Ground-state phase diagram of the hard-core lattice gas on the Shastry–Sutherland lattice

The infinite Shastry–Sutherland lattice has sites (1,−2), (−2,−1), (2,1), (−1,2), repeated with periods (6,0) and (0,6), with metric R² = x² + y². Each site has an occupation n = 0 or 1, and H = Σ V nᵢnⱼ − Σ μ nᵢ, counting each pair once, with couplings labelled by symmetry class. No two particles may form a pair of class 1, 2 or 3.

class | R² | example | pairs per site
1 | 8 | (4,−1) to (2,1) | 1/2
2 | 10 | (2,1) to (−1,2) | 2
3 | 20 | (−2,−1) to (2,1) | 1
4 | 32 | (1,−2) to (5,2) | 1/2
6 | 36 | (−4,1) to (2,1) | 2

Bound the ground-state energy per site, E₀, for all real V₄, V₆ and μ.

With spatial averages θ = ⟨n⟩ and P = ⟨nᵢnⱼ⟩, the energy per site is E = −μθ + (1/2)V₄P₄ + 2V₆P₆. An inequality that holds in every state of a small cluster can be averaged over all the cluster's symmetry images. That makes it a linear constraint on these moments in any configuration, periodic or not. Below, a, b, c, … are the values on a cluster's sites, in order, and brackets give the classes of their pairs.

On the triangle a (1,−2), b (−1,2), c (5,2) [ab excluded; ac in class 4; bc in 6], the integer N = a+b−c has ⟨N⟩ = θ and ⟨N²⟩ = 3θ − 2P₄ − 2P₆, so N(N−1) ≥ 0 gives L₁ = θ − P₄ − P₆ ≥ 0.
On the square a (1,−2), b (−2,−1), c (2,1), d (−1,2) [all pairs excluded], only one particle fits, so L₂ = 1 − 4θ ≥ 0.
On a (1,−2), b (2,1), c (−1,2), d (5,2), e (1,4) [ab, ac, bc, bd, be, ce, de excluded; ad in 4; ae, cd in 6], N = a+b+c+d+e has ⟨N⟩ = 5θ and ⟨N²⟩ = 5θ + 2P₄ + 4P₆, so (N−1)(N−2) ≥ 0 gives L₃ = 1 − 5θ + P₄ + 2P₆ ≥ 0.
On (4,−1), (−1,2), (1,4) [bc excluded; ab, ac in a further class 5, with R² = 34], (b+c−a)(b+c−a−1) ≥ 0 gives θ − 2P₅ ≥ 0. On a (1,−2), b (−2,−1), c (2,1), d (−1,2), e (1,4) [ab, ac, ad, bc, bd, cd, ce, de excluded; be in 5; ae in 6], N = a+b+c+d+e has ⟨N⟩ = 5θ and ⟨N²⟩ = 5θ + 2P₆ + 2P₅, so (N−1)(N−2) ≥ 0 gives 1 − 5θ + P₆ + P₅ ≥ 0. Adding these two with weights 1 and 2 cancels P₅ and leaves L₄ = 2 − 9θ + 2P₆ ≥ 0.
On a (2,−5), b (1,−2), c (−2,−1), d (4,−1), e (−4,1), f (2,1), g (8,1), k (−1,2), l (5,2), m (1,4), o (−2,5), p (4,5), r (2,7), add these lines, whose means follow the arrows:
  −(a + g) − 2(c + p) − 3(b + d + k + l + m) − 4f → −25θ
  −fo → −P₄
  2(cd + dp) − (ef + fr) → 2P₆
  al + bg − (bp + cl) → 0, in a further class 7, with R² = 58
  ag − cp → 0, in a further class 9, with R² = 72
  ae + gr − 2do → 0, in a further class 9′, with R² = 72
Over 160 allowed states the least sum is −6, so L₅ = 6 − 25θ − P₄ + 2P₆ ≥ 0.
On a (−2,−7), b (4,−7), c (−4,−5), d (2,−5), e (8,−5), f (−1,−4), g (5,−4), k (1,−2), l (7,−2), m (−2,−1), o (4,−1), p (10,−1), r (−4,1), s (2,1), t (8,1), u (−1,2), v (5,2), w (1,4), β (7,4), γ (−2,5), ζ (4,5), η (10,5), κ (2,7), ξ (8,7), add:
  −(b + p + r + κ) − 2(e + g + l + u + w + γ) − 4(d + k + m + t + v + ζ) − 10(o + s) → −60θ
  2(dm + eo + sγ + tζ) → 8P₄
  3(ds + mo + oζ + st) + 2(bo + de + et + mγ + op + rs + sκ + γζ) + ab + cr + pη + κξ → 32P₆
  gs + ls + ou + ow − (bf + fr + pβ + βκ) → 0, in class 5
  bs + or + oκ + ps − (ar + bc + pξ + ηκ) → 0, in a further class 8, with R² = 68
  2(bp + rκ) − 2(gu + lw) → 0, in class 9
Over 7,035 allowed states the least sum is −12, so L₆ = 3 − 15θ + 2P₄ + 8P₆ ≥ 0.

These, with the obvious P₄ ≥ 0 and P₆ ≥ 0, enclose a polytope with 9 vertices. As E is linear, its least value at a vertex bounds E₀ from below.

vertex | k with Lₖ = 0 | θ | P₄ | P₆ | E
I | 1, 2 | 1/4 | 0 | 1/4 | (2V₆ − μ)/4
II | 1 | 0 | 0 | 0 | 0
III | 2, 3, 4, 5 | 1/4 | 0 | 1/8 | (V₆ − μ)/4
IV | 3, 6 | 1/5 | 0 | 0 | −μ/5
V | 1, 4 | 2/9 | 2/9 | 0 | (V₄ − 2μ)/9
VI | 4, 6 | 2/9 | 1/6 | 0 | (3V₄ − 8μ)/36
VII | 3, 4, 6 | 3/13 | 1/13 | 1/26 | (V₄ + 2V₆ − 6μ)/26
VIII | 1, 4, 5 | 6/25 | 4/25 | 2/25 | (2V₄ + 4V₆ − 6μ)/25
IX | 1, 2, 5 | 1/4 | 1/12 | 1/6 | (V₄ + 8V₆ − 6μ)/24

Periodic structures realize these:
I: particles only where x + y ≡ 2 mod 3 (4-site cell).
II: the empty lattice.
III: particles only where y ≡ 4, 11 mod 12 (8-site cell).
IV: particles only where 4x + 3y ≡ 1, 17, 20, 28 mod 30 (20-site cell).
V: particles only at (4,−7), (−1,−4), (7,−2), (2,1), (−7,2), (−2,5), (8,7), (−5,10), with periods (18,0), (0,18) (36-site cell).
VI: particles only at (4,−7), (−1,−4), (7,−2), (2,1), (14,1), (−7,2), (−2,5), (−5,10), with periods (6,12), (24,−6) (36-site cell).
VII: particles only at (2,−11), (−1,−4), (5,−4), (−8,−1), (10,−1), (2,1), (−13,2), (−5,4), (7,4), (13,4), (2,7), (−2,11), with periods (18,12), (−12,18) (52-site cell).
VIII: particles only at (−10,−11), (14,−11), (5,−10), (−5,−8), (10,−7), (−10,−5), (−1,−4), (5,−4), (10,−1), (16,−1), (−4,1), (2,1), (7,4), (13,4), (−8,5), (2,7), (−13,8), (7,10), (−8,11), (−2,11), (−13,14), (11,14), (−5,16), (1,16), with periods (30,0), (0,30) (100-site cell).

No structure was found for IX, so the bounds do not meet everywhere. At μ = 4, V₄ = −1, V₆ = 0, for example, IX and VIII give −25/24 ≤ E₀ ≤ −26/25, a gap of 0.16% of the range of the realized vertices' energies, −26/25 to 0. A realized vertex is a ground state wherever no adjacent vertex (in brackets) is lower, for example:
II: 2V₆ ≥ μ (I), μ ≤ 0 (IV), V₄ ≥ 2μ (V).
III: V₆ ≥ 0 (I), μ ≥ 5V₆ (IV), 2V₄ + μ ≥ 9V₆ (VII), 8V₄ + μ ≥ 9V₆ (VIII), V₄ + 2V₆ ≥ 0 (IX).
IV: μ ≥ 0 (II), 5V₆ ≥ μ (III), 15V₄ ≥ 4μ (VI), 5V₄ + 10V₆ ≥ 4μ (VII).
V: 2μ ≥ V₄ (II), V₄ ≤ 0 (VI), 36V₆ ≥ 7V₄ + 4μ (VIII).
VI: 4μ ≥ 15V₄ (IV), V₄ ≥ 0 (V), 36V₆ ≥ 21V₄ + 4μ (VII).
VII: 9V₆ ≥ 2V₄ + μ (III), 4μ ≥ 5V₄ + 10V₆ (IV), 21V₄ + 4μ ≥ 36V₆ (VI).
VIII: 9V₆ ≥ 8V₄ + μ (III), 7V₄ + 4μ ≥ 36V₆ (V), 104V₆ ≥ 23V₄ + 6μ (IX).

The last table starts from the box in which each moment has its own range, and admits the Lₖ by cluster size. It counts the region's vertices and those that a structure realizes. The searches whose results were kept took 1 s.

inequalities | vertices | realized | relative volume
none | 8 | 1 | 457
up to 3 sites | 4 | 1 | 76.1
up to 4 sites | 4 | 2 | 1.19
up to 5 sites | 7 | 5 | 1.01
up to 13 sites | 8 | 6 | 1.004
up to 24 sites | 9 | 8 | 1.000